Sums of squares for the gap of a 5-state chain with a matrix-product ground state

On an infinite chain with the states |0⟩, |1⟩, |2⟩, |3⟩, |4⟩, Ω has amplitudes ⋯A(s₁)A(s₂)⋯, where
A(0) = [[0,1,0], [0,0,−1], [−1,0,0]]
A(1) = [[1,0,0], [0,1,0], [0,0,1]]
A(2) = [[0,1,0], [0,0,−1], [1,0,0]]
A(3) = [[1,0,0], [0,−1,0], [0,0,1]]
A(4) = [[0,0,1], [1,0,0], [0,1,0]]
In H = Σhᵢ, each h = P₁ + P₂ + 2P₃ acts on 2 adjacent sites. The P's project on the spans of these orthogonal vectors (squared norms in brackets):
P₁: φ₁ = |00⟩ + |34⟩ (2); φ₂ = |02⟩ + |14⟩ (2); φ₃ = |22⟩ + |43⟩ (2); φ₄ = |02⟩ − |14⟩ + 2|41⟩ (6); φ₅ = 3|00⟩ − 2|02⟩ + 2|14⟩ − 6|20⟩ + 3|22⟩ − 3|34⟩ + 2|41⟩ − 3|43⟩ (84)
P₂: φ₆ = |01⟩ − |10⟩ (2); φ₇ = |03⟩ + |32⟩ (2); φ₈ = |12⟩ − |21⟩ (2); φ₉ = |23⟩ + |30⟩ (2); φ₁₀ = |03⟩ − |32⟩ + 2|44⟩ (6); φ₁₁ = 3|01⟩ − 2|03⟩ + 3|10⟩ − 3|12⟩ − 3|21⟩ + 3|23⟩ − 3|30⟩ + 2|32⟩ + 2|44⟩ (66)
P₃: φ₁₂ = |11⟩ − |33⟩ (2); φ₁₃ = |13⟩ − |24⟩ (2); φ₁₄ = |31⟩ + |40⟩ (2); φ₁₅ = |13⟩ + |24⟩ − |31⟩ + |40⟩ (4); φ₁₆ = 4|04⟩ + 2|11⟩ − |13⟩ − |24⟩ − |31⟩ + 2|33⟩ + |40⟩ − 4|42⟩ (44)
Bound the bulk gap Δ.

All bounds are rounded outwards (lower ones down, upper ones up). The percentage width comes from the printed bounds, as does the percentage after “at least”, which is rounded down.

The entries of A(s₁)A(s₂) give the 2-site states that occur in Ω:
(1,1): |04⟩ + |11⟩ + |13⟩ + |24⟩ + |31⟩ + |33⟩ − |40⟩ + |42⟩
(1,2): |01⟩ − |03⟩ + |10⟩ + |12⟩ + |21⟩ − |23⟩ + |30⟩ + |32⟩ + |44⟩
(1,3): −|00⟩ − |02⟩ + |14⟩ − |20⟩ − |22⟩ + |34⟩ + |41⟩ + |43⟩
(2,1): |00⟩ − |02⟩ + |14⟩ + |20⟩ − |22⟩ − |34⟩ + |41⟩ + |43⟩
(2,2): −|04⟩ + |11⟩ − |13⟩ − |24⟩ − |31⟩ + |33⟩ + |40⟩ + |42⟩
(2,3): −|01⟩ − |03⟩ − |10⟩ − |12⟩ − |21⟩ − |23⟩ + |30⟩ + |32⟩ + |44⟩
(3,1): −|01⟩ − |03⟩ − |10⟩ + |12⟩ + |21⟩ + |23⟩ − |30⟩ + |32⟩ + |44⟩
(3,2): −|00⟩ − |02⟩ + |14⟩ + |20⟩ + |22⟩ + |34⟩ + |41⟩ − |43⟩
(3,3): −|04⟩ + |11⟩ + |13⟩ + |24⟩ + |31⟩ + |33⟩ − |40⟩ − |42⟩
They span 9 of 25 dimensions. Products of length 2 span all 3×3 matrices and 3 sites have exactly 9 zero-energy states. So on any longer stretch those differ only by their end indices, and Ω is the infinite chain's only one.

The transfer map E(X) = ΣA(s)XA(s)ᵀ is [[2,2,1], [1,2,2], [2,1,2]] on X₁₁,X₂₂,X₃₃ and [[0,−2,1], [1,0,0], [0,1,2]] on X₁₂,X₂₃,X₃₁ (likewise transposed). From (x − 5)(x² − x + 1)(x³ − 2x² + 2x − 5)² = 0 its top eigenvalue is λ = 5, with left eigenvector L = diag(1, 1, 1) and right R = diag(1, 1, 1). The next in modulus is 2.151, so the correlation length is 1.19.

Upper bound. Superpose, with phases zˣ = e^(ikx), the states in which site x has B in place of A, where B(0) = e₂₁ − 2e₃₂, B(1) = −2e₃₁, B(2) = −3e₃₂, B(3) = −2e₃₁, B(4) = −e₂₂ − 2e₃₃ in matrix units eᵢⱼ. A term of H feels only the copies with B under it, and each φ with N ≠ 0 contributes:
φ | N = ⟨φ|BA + zAB⟩ | weight × tr(N†LNR)/‖φ‖²
φ₁ | ze₁₁ + (1+3z)e₂₂ − 2ze₃₃ | 15/2 + 3 cos k
φ₂ | (1+2z)e₂₂ − 2ze₃₃ | 9/2 + 2 cos k
φ₃ | −2ze₁₁ + (1+3z)e₂₂ + e₃₃ | 15/2 + 3 cos k
φ₄ | −4ze₁₁ + (−1+4z)e₂₂ + 2ze₃₃ | 37/6 − (4/3) cos k
φ₅ | −ze₁₁ + (−4−8z)e₂₂ + (−3+2z)e₃₃ | 47/42 + (13/21) cos k
φ₆ | (1+z)e₂₁ + 2ze₃₂ | 3 + cos k
φ₇ | (1+2z)e₂₁ − 3ze₃₂ | 7 + 2 cos k
φ₈ | −2ze₂₁ + (1−3z)e₃₂ | 7 − 3 cos k
φ₉ | ze₂₁ + (1−2z)e₃₂ | 3 − 2 cos k
φ₁₀ | −4ze₁₃ + (−1+2z)e₂₁ + ze₃₂ | 11/3 − (2/3) cos k
φ₁₁ | −4ze₁₃ + (−1+8z)e₂₁ + (6+z)e₃₂ | 59/33 − (2/33) cos k
φ₁₃ | ze₁₂ − 2ze₂₃ + (1−2z)e₃₁ | 10 − 4 cos k
φ₁₄ | −2ze₁₂ + e₂₃ − ze₃₁ | 6
φ₁₅ | −3ze₁₂ + (1+2z)e₂₃ + (−1+z)e₃₁ | 8 + cos k
φ₁₆ | 7ze₁₂ + (1+6z)e₂₃ + (1−3z)e₃₁ | 48/11 + (3/11) cos k
The sum 12413/154 + (141/77) cos k, over λ²tr(LR) = 75, is the energy per site: 2539/2310 at k = 0. Copies 0,1,2,3 sites apart overlap by 9/5, 59/75, 134/375, 302/1875, and the Fourier sum of all overlaps is the squared norm per site, 929/200. So Δ ≤ 0.237. The single mode Σₓe^(ikx)(Oₓ − ⟨O⟩)Ω with O = |0⟩⟨1| and k = 0 gives 1.06. Optimizing B on 1, 2, 3 sites (36, 180, 900 parameters, 7 s) gives Δ ≤ 0.217, 0.179, 0.175 at k = 0.

Lower bounds. Let εₘ be the least nonzero level of m consecutive terms with open ends. Terms more than 1 apart commute, so their products are ≥ 0, and ‖h‖ ≤ 2. Squaring the block and adding its translates, as Knabe did, then gives Δ ≥ (mεₘ − 2)/(m − 1), which no length below makes positive. More flexibly, a semidefinite program makes Σᵢⱼhᵢhⱼ/(m − |i − j|) − γΣhᵢ/m + Y⊗1 − 1⊗Y ≥ 0 on the block, where Y acts on the excited states of m − 1 terms, within each class of strings that they connect. Over all translates Y cancels and only distant products are missing, so H² ≥ γH and Δ ≥ γ.
m | largest matrix | εₘ ≥ | unknowns in Y | γ | seconds
2 | 42 | 0.1684 | 51 | fails (≈ −0.65) | 0.06
3 | 209 | 0.1830 | 2301 | 0.112 | 7

What mattered at m = 3. Each version of that inequality is limited by a worst block state (uncertified), whose products at distance 0, 1, … add up to about the best γ, in units of its energy. With Y = 0 it has 23, 54, 23% of its energy on successive terms, whereas Y forces equal shares.
version | % of its energy in the leading parts of h | products by distance | γ
Y = 0 | P₁: 42, P₃: 36, P₂: 22 | 1.359, −1.784, 0.159 | none
no products beyond distance 1 | P₁: 39, P₃: 35, P₂: 26 | 1.352, −1.645 | none
full | P₁: 40, P₂: 33, P₃: 27 | 1.273, −1.320, 0.160 | 0.112
The best trial state puts 41, 32, 27% of its energy in P₁, P₂, P₃.

So 0.112 ≤ Δ ≤ 0.175, a width of 36% of the upper bound. The level ε₃ exceeds Δ by at least 4.5%. A ring of 6 sites has gap 0.167 (uncertified).